Replacing the long-range repulsion in a 12-dot piece of the triangular lattice by a short-range lower bound

The dots, with one orbital each, lie on a triangular grid:

 1   2   3   4
   5       6   7   8
         9  10  11
      12

The 18 nearest-neighbour bonds are 1–2–3–4, 6–7–8, 9–10–11, 1–5, 2–5, 3–6, 4–6, 4–7, 6–9, 6–10, 7–10, 7–11, 8–11 and 9–12. The Hamiltonian is H = −t Σ hᵢⱼ + U Σ nᵢ↑nᵢ↓ + Σ Vᵢⱼnᵢnⱼ, where hᵢⱼ = Σσ (c†ᵢσ cⱼσ + h.c.) hops along a bond. Here t = 1 and U = 4, so energies are in units of t. The last sum has each pair of dots once. At r spacings apart, Vᵢⱼ is 1.6/r rounded to 0.01.

E₀ is the lowest energy of this finite extended Hubbard model with four electrons. How much of the repulsion can a short-range model keep, while staying below it as an operator?

Bounds are rounded outwards (lower ones down, upper ones up), and the uniform repulsion W is rounded down. Errors come from the printed numbers.

Up to one-body terms the repulsion is ½Σᵢⱼ Vᵢⱼnᵢnⱼ, with Vᵢᵢ = U. Some of its rows are:
dot 1: 4.00, 1.60, 0.80, 0.53, 1.60, 0.60, 0.44, 0.35, 0.60, 0.46, 0.37, 0.53
dot 2: 1.60, 4.00, 1.60, 0.80, 1.60, 0.92, 0.60, 0.44, 0.80, 0.60, 0.46, 0.60
dot 3: 0.80, 1.60, 4.00, 1.60, 0.92, 1.60, 0.92, 0.60, 0.92, 0.80, 0.60, 0.60
dot 4: 0.53, 0.80, 1.60, 4.00, 0.60, 1.60, 1.60, 0.92, 0.80, 0.92, 0.80, 0.53
dot 5: 1.60, 1.60, 0.92, 0.60, 4.00, 0.80, 0.53, 0.40, 0.92, 0.60, 0.44, 0.80
dot 6: 0.60, 0.92, 1.60, 1.60, 0.80, 4.00, 1.60, 0.80, 1.60, 1.60, 0.92, 0.80

Put xᵢ = nᵢ − ρᵢ, with ρ = (0.53, 0.52, 0.32, 0.23, 0.44, 0.35, 0.43, 0.26, 0.17, 0.36, 0.36, 0.03) rounded from the density of H's numerical ground state, so that Σxᵢ = 0; all eigenvalues below are on such neutral vectors. If V − W is positive semidefinite on them, dropping ½x·(V − W)x can only lower the energy. This is Onsager's argument, and it leaves the repulsion W and a one-body potential. The simpler model's ground state, tried in the full H, also gives an upper bound. A uniform on-site W can be as large as V's least eigenvalue, 1.775, whose charge pattern is (0.11, −0.30, 0.46, −0.24, 0.05, −0.45, 0.51, −0.16, 0.33, −0.14, −0.04, −0.13). With W = 1.77, the dropped term's mean in H's numerical ground state is spread over V's eigenvectors as follows.

eigenvalue v | ⟨x²⟩ along it | ½(v − 1.77)⟨x²⟩
1.775 | 0.3351 | 0.001
1.910 | 0.3274 | 0.023
2.010 | 0.2674 | 0.032
2.146 | 0.3785 | 0.071
2.352 | 0.3754 | 0.109
2.435 | 0.2836 | 0.094
2.731 | 0.3189 | 0.153
3.119 | 0.1758 | 0.119
4.341 | 0.1850 | 0.238
4.597 | 0.1197 | 0.169
6.342 | 0.0889 | 0.203

A small semidefinite program then chooses, for each of three ranges, a W that is positive semidefinite on neutral vectors and makes that mean nearly least, and V − W ⪰ 0 is checked exactly after rounding. The longest-ranged W is not shown. The table has each entry where some W isn't 0.

dot or pair | V | W on-site | W up to one bond
1 | 4.00 | 2.27 | 3.41
2 | 4.00 | 2.00 | 3.07
3 | 4.00 | 1.30 | 2.58
4 | 4.00 | 2.25 | 2.89
5 | 4.00 | 2.37 | 3.03
6 | 4.00 | 1.93 | 2.60
7 | 4.00 | 1.61 | 2.87
8 | 4.00 | 2.15 | 2.88
9 | 4.00 | 1.72 | 2.68
10 | 4.00 | 1.64 | 2.86
11 | 4.00 | 2.10 | 3.12
12 | 4.00 | 1.97 | 2.45
1–2 | 1.60 | 0 | 0.95
1–5 | 1.60 | 0 | 0.92
2–3 | 1.60 | 0 | 0.54
2–5 | 1.60 | 0 | 0.78
3–4 | 1.60 | 0 | 0.60
3–6 | 1.60 | 0 | 0.47
4–6 | 1.60 | 0 | 0.51
4–7 | 1.60 | 0 | 0.63
6–7 | 1.60 | 0 | 0.48
6–9 | 1.60 | 0 | 0.40
6–10 | 1.60 | 0 | 0.50
7–8 | 1.60 | 0 | 0.70
7–10 | 1.60 | 0 | 0.54
7–11 | 1.60 | 0 | 0.70
8–11 | 1.60 | 0 | 0.75
9–10 | 1.60 | 0 | 0.59
9–12 | 1.60 | 0 | 0.50
10–11 | 1.60 | 0 | 0.67

Each interacting model's energy is certified by Cholesky factorization in every spin sector, in about 1.9 s. The best determinant found, which breaks spin symmetry with |n↑ − n↓| up to 0.27, gives −5.222, which is 0.313 above the last row's upper bound. Errors are measured from that bound, as shares of this correlation energy.

W | largest eigenvalue of V − W | dropped term's mean in H's state | Σ⟨nᵢ↑nᵢ↓⟩ in the simpler model | E₀ ≥ | E₀ ≤ | lower bound's error
none (Hartree) | 6.34 | 3.740 | 0.73 | −10.618 | −1.288 | 1624%
uniform on-site | 4.57 | 1.212 | 0.14 | −6.999 | −5.058 | 468%
on-site | 4.31 | 0.956 | 0.14 | −6.719 | −5.072 | 378%
up to one bond | 1.60 | 0.276 | 0.20 | −5.827 | −5.505 | 93%
up to two bonds | 1.03 | 0.095 | 0.21 | −5.634 | −5.530 | 32%
all of V | 0.00 | 0.000 | 0.21 | −5.536 | −5.535 | –

Cutting V off in the fluctuations x, while keeping the one-body potential, isn't safe. Taking U alone or U and the bonds' Vᵢⱼ as W leaves least eigenvalues of −2.23 and −2.45 in V − W, and gives energies of about −3.638 and −5.293, both above E₀. The uniform model's lowest state is a triplet, while the full model's is a singlet.